Ising model on the rectangular lattice, with J₁, J₂, J₄, J₆ and J₇

The infinite rectangular lattice consists of the integer points (x, y), with metric R² = x² + 2y². Each site has a spin σ = ±1, and H = Σ J σᵢσⱼ, counting each pair once, with couplings labelled by symmetry class.

class | R² | example | pairs per site
1 | 1 | (0,0) to (1,0) | 1
2 | 2 | (0,0) to (0,1) | 1
4 | 4 | (0,0) to (2,0) | 1
6 | 8 | (0,0) to (0,2) | 1
7 | 9 | (0,0) to (1,2) | 2

Bound the ground-state energy per site, E₀, for (J₁, J₂, J₄, J₆, J₇) = (8, 1, 4, 3, 2), (3, 2, 3, −2, −1), (4, −2, 1, 1, 1), (−3, −3, 3, −3, 1), (3, 1, 1, 1, 1) and (−8, −3, 1, 1, −1).

With spatial averages C = ⟨σᵢσⱼ⟩, the energy per site is E = J₁C₁ + J₂C₂ + J₄C₄ + J₆C₆ + 2J₇C₇. An inequality that holds in every state of a small cluster can be averaged over all the cluster's symmetry images. That makes it a linear constraint on these moments in any configuration, periodic or not. Below, a, b, c, … are the values on a cluster's sites, in order, and brackets give the classes of their pairs. Each step adds a constraint that the last optimum violates, and minimizes E again. The steps were picked from a wider search, with the final certificate known.

For (8, 1, 4, 3, 2), E = 8C₁ + C₂ + 4C₄ + 3C₆ + 4C₇. Term by term, E ≥ −20 at the moments (C₁, C₂, C₄, C₆, C₇) = (−1, −1, −1, −1, −1).
On the straight row a (0,0), b (1,0), c (2,0) [ab, bc in class 1; ac in 4], ⟨(a+b+c)²⟩ = 3 + 4C₁ + 2C₄ ≥ 1, as the sum is odd, so L₁ = 1 + 2C₁ + C₄ ≥ 0. It was −2 at the last optimum; now linear programming gives E ≥ −12 at (−1, −1, 1, −1, −1).
On the right triangle a (0,0), b (1,0), c (0,2) [ab in 1; ac in 6; bc in 7], (a+b+c)² ≥ 1 gives L₂ = 1 + C₁ + C₆ + C₇ ≥ 0. It was −2; now E ≥ −9 at (0, −1, −1, 0, −1).
On (0,0), (2,0), (1,2) [ab in 4; ac, bc in 7], (a+b+c)² ≥ 1 gives L₃ = 1 + C₄ + 2C₇ ≥ 0. It was −2; now E ≥ −8 at (0, −1, −1, −1, 0).
On (0,0), (0,1), (0,2) [ab, bc in 2; ac in 6], (a+b+c)² ≥ 1 gives L₄ = 1 + 2C₂ + C₆ ≥ 0. It was −2; now E ≥ −7 at (0, 0, −1, −1, 0).
The certificate is E + 7 = (11/4)L₁ + (5/2)L₂ + (3/4)L₃ + (1/2)L₄ + (1/2)(1 + C₄), in which no term is negative. From above, a search of periodic cells suggests σ = −1 only where x − y ≡ 0, 1 mod 4 (4-site cell). Per cell 2 of 4, 2 of 4, 4 of 4, 4 of 4 and 4 of 8 pairs are antiparallel, which matches the optimum, so E₀ = −7.
Relative to the ordering energy (a uniformly random configuration’s energy minus this one’s), 7, the gap went 186%, 71%, 29%, 14%, 0, and dropping one constraint reopens it to 79% (L₁), 57% (L₂), 21% (L₃) or 14% (L₄). For general couplings the multipliers are (2J₁ + J₂ − 2J₆)/4 on L₁, (2J₆ − J₂)/2 on L₂, (J₂ − 2J₆ + 4J₇)/4 on L₃, J₂/2 on L₄ and (2J₄ + 2J₆ − J₁ − J₂ − 2J₇)/2 on (1 + C₄). Varying J₂ alone, the proof holds for 0 ≤ J₂ ≤ 2. Above 2 the structure is beaten by σ = −1 only where x + y ≡ 0 mod 2 (2-site cell), with moments (−1, −1, 1, 1, −1).

For (3, 2, 3, −2, −1), E = 3C₁ + 2C₂ + 3C₄ − 2C₆ − 2C₇. With L₁ to L₄, E ≥ −9 at (0, −1, −1, 1, 1).
On the sites of L₂, (a+b−c)² ≥ 1 gives L₅ = 1 + C₁ − C₆ − C₇ ≥ 0. It was −1; now E ≥ −7 at (0, −1, −1, 1, 0).
The certificate is E + 7 = (1/2)L₁ + 2L₅ + 2(1 + C₂) + (5/2)(1 + C₄). Take σ = −1 only where x + 2y ≡ 0, 1 mod 4 (4-site cell). Per cell 2 of 4, 4 of 4, 4 of 4, 0 of 4 and 4 of 8 pairs are antiparallel, which matches the optimum, so E₀ = −7.
Relative to the ordering energy, 7, the gap went 29%, 0, and dropping one constraint reopens it to 29% (L₅). Dropping just L₁ costs nothing. For general couplings the multipliers are (J₁ + 2J₇)/2 on L₁, −2J₇ on L₅, J₂ on (1 + C₂), (2J₄ − J₁ − 2J₇)/2 on (1 + C₄) and 2J₇ − J₆ on (1 − C₆). Varying J₇ alone, the proof holds for −1 ≤ J₇ ≤ 0.

For (4, −2, 1, 1, 1), E = 4C₁ − 2C₂ + C₄ + C₆ + 2C₇. With L₁ to L₅, E ≥ −6 at (−1, 1, 1, 1, −1).
The certificate is E + 6 = L₁ + L₂ + (1 + C₁) + 2(1 − C₂) + (1 + C₇). Take σ = −1 only where x ≡ 0 mod 2 (2-site cell). Per cell 2 of 2, 0 of 2, 0 of 2, 0 of 2 and 4 of 4 pairs are antiparallel, which matches the optimum, so E₀ = −6.
Relative to the ordering energy, 6, dropping one constraint reopens the gap to 17% (L₁) or 33% (L₂). The simpler choice of σ = +1 everywhere has moments (1, 1, 1, 1, 1), so the certificate's nonzero terms are L₁ = 4, L₂ = 4, 1 + C₁ = 2 and 1 + C₇ = 2, and it lies 4 + 4 + 2 + 2 = 12 above the lower bound.

For (−3, −3, 3, −3, 1), E = −3C₁ − 3C₂ + 3C₄ − 3C₆ + 2C₇. With L₁ to L₅, E ≥ −12 at (1, 1, −1, 1, 0).
On the sites of L₂, (b+c−a)² ≥ 1 gives L₆ = 1 − C₁ − C₆ + C₇ ≥ 0. It was −1; now E ≥ −10 at (1, 1, −1, 1, 1).
On the sites of L₃, (a+b−c)² ≥ 1 gives L₇ = 1 + C₄ − 2C₇ ≥ 0. It was −2; now E ≥ −9 at (1, 1, −1, 0, 0).
The certificate is E + 9 = 3L₆ + (1/2)L₇ + 3(1 − C₂) + (5/2)(1 + C₄). Take σ = −1 only where x ≡ 0, 1 mod 4 (4-site cell). Per cell 2 of 4, 0 of 4, 4 of 4, 0 of 4 and 4 of 8 pairs are antiparallel, and the moments are (0, 1, −1, 1, 0), so E₀ = −9.
Relative to the ordering energy, 9, the gap went 33%, 11%, 0, and dropping one constraint reopens it to 33% (L₆) or 11% (L₇). The simpler choice of σ = +1 everywhere has moments (1, 1, 1, 1, 1), so the certificate's nonzero term is 1 + C₄ = 2, and it lies (5/2)·2 = 5 above the lower bound.

For (3, 1, 1, 1, 1), E = 3C₁ + C₂ + C₄ + C₆ + 2C₇. With L₁ to L₇, E ≥ −4 at (−1, −1, 1, 1, −1).
The certificate is E + 4 = L₁ + L₂ + (1 + C₂) + (1 + C₇). Take σ = −1 only where x + y ≡ 0 mod 2 (2-site cell). Per cell 2 of 2, 2 of 2, 0 of 2, 0 of 2 and 4 of 4 pairs are antiparallel, which matches the optimum, so E₀ = −4.
Relative to the ordering energy, 4, dropping one constraint reopens the gap to 13% (L₁) or 25% (L₂). For general couplings the multipliers are J₄ on L₁, J₆ on L₂, J₁ − 2J₄ − J₆ on (1 + C₁), J₂ on (1 + C₂) and 2J₇ − J₆ on (1 + C₇). Varying J₄ alone, the proof holds for 0 ≤ J₄ ≤ 1.

For (−8, −3, 1, 1, −1), E = −8C₁ − 3C₂ + C₄ + C₆ − 2C₇. With L₁ to L₇, E ≥ −13 at (1, 1, −1, −1, 0).
On the sites of L₁, (a−b+c)² ≥ 1 gives L₈ = 1 − 2C₁ + C₄ ≥ 0. It was −2, but (1, 1, 1, −1, 1) still reaches −13.
On the sites of L₂, (a−b+c)² ≥ 1 gives L₉ = 1 − C₁ + C₆ − C₇ ≥ 0. It was −2; now E ≥ −11 at (1, 1, 1, 1, 1).
The certificate is E + 11 = (1/2)L₇ + (1/2)L₈ + L₉ + 6(1 − C₁) + 3(1 − C₂). Take σ = +1 everywhere. Per cell 0 of 1, 0 of 1, 0 of 1, 0 of 1 and 0 of 2 pairs are antiparallel, which matches the optimum, so E₀ = −11.
Relative to the ordering energy, 11, the gap went 18%, 18%, 0, and dropping one constraint reopens it to 9.1% (L₈) or 18% (L₉). Dropping just L₇ costs nothing. As C₆ = 1 − (1/2)L₇ + (1/2)L₈ + L₉ − 2(1 − C₁), and C₆ ≤ 1 always, any configuration within ε of E₀ has 1 − ε ≤ C₆ ≤ 1.

The searches whose results were kept took 0.6 s.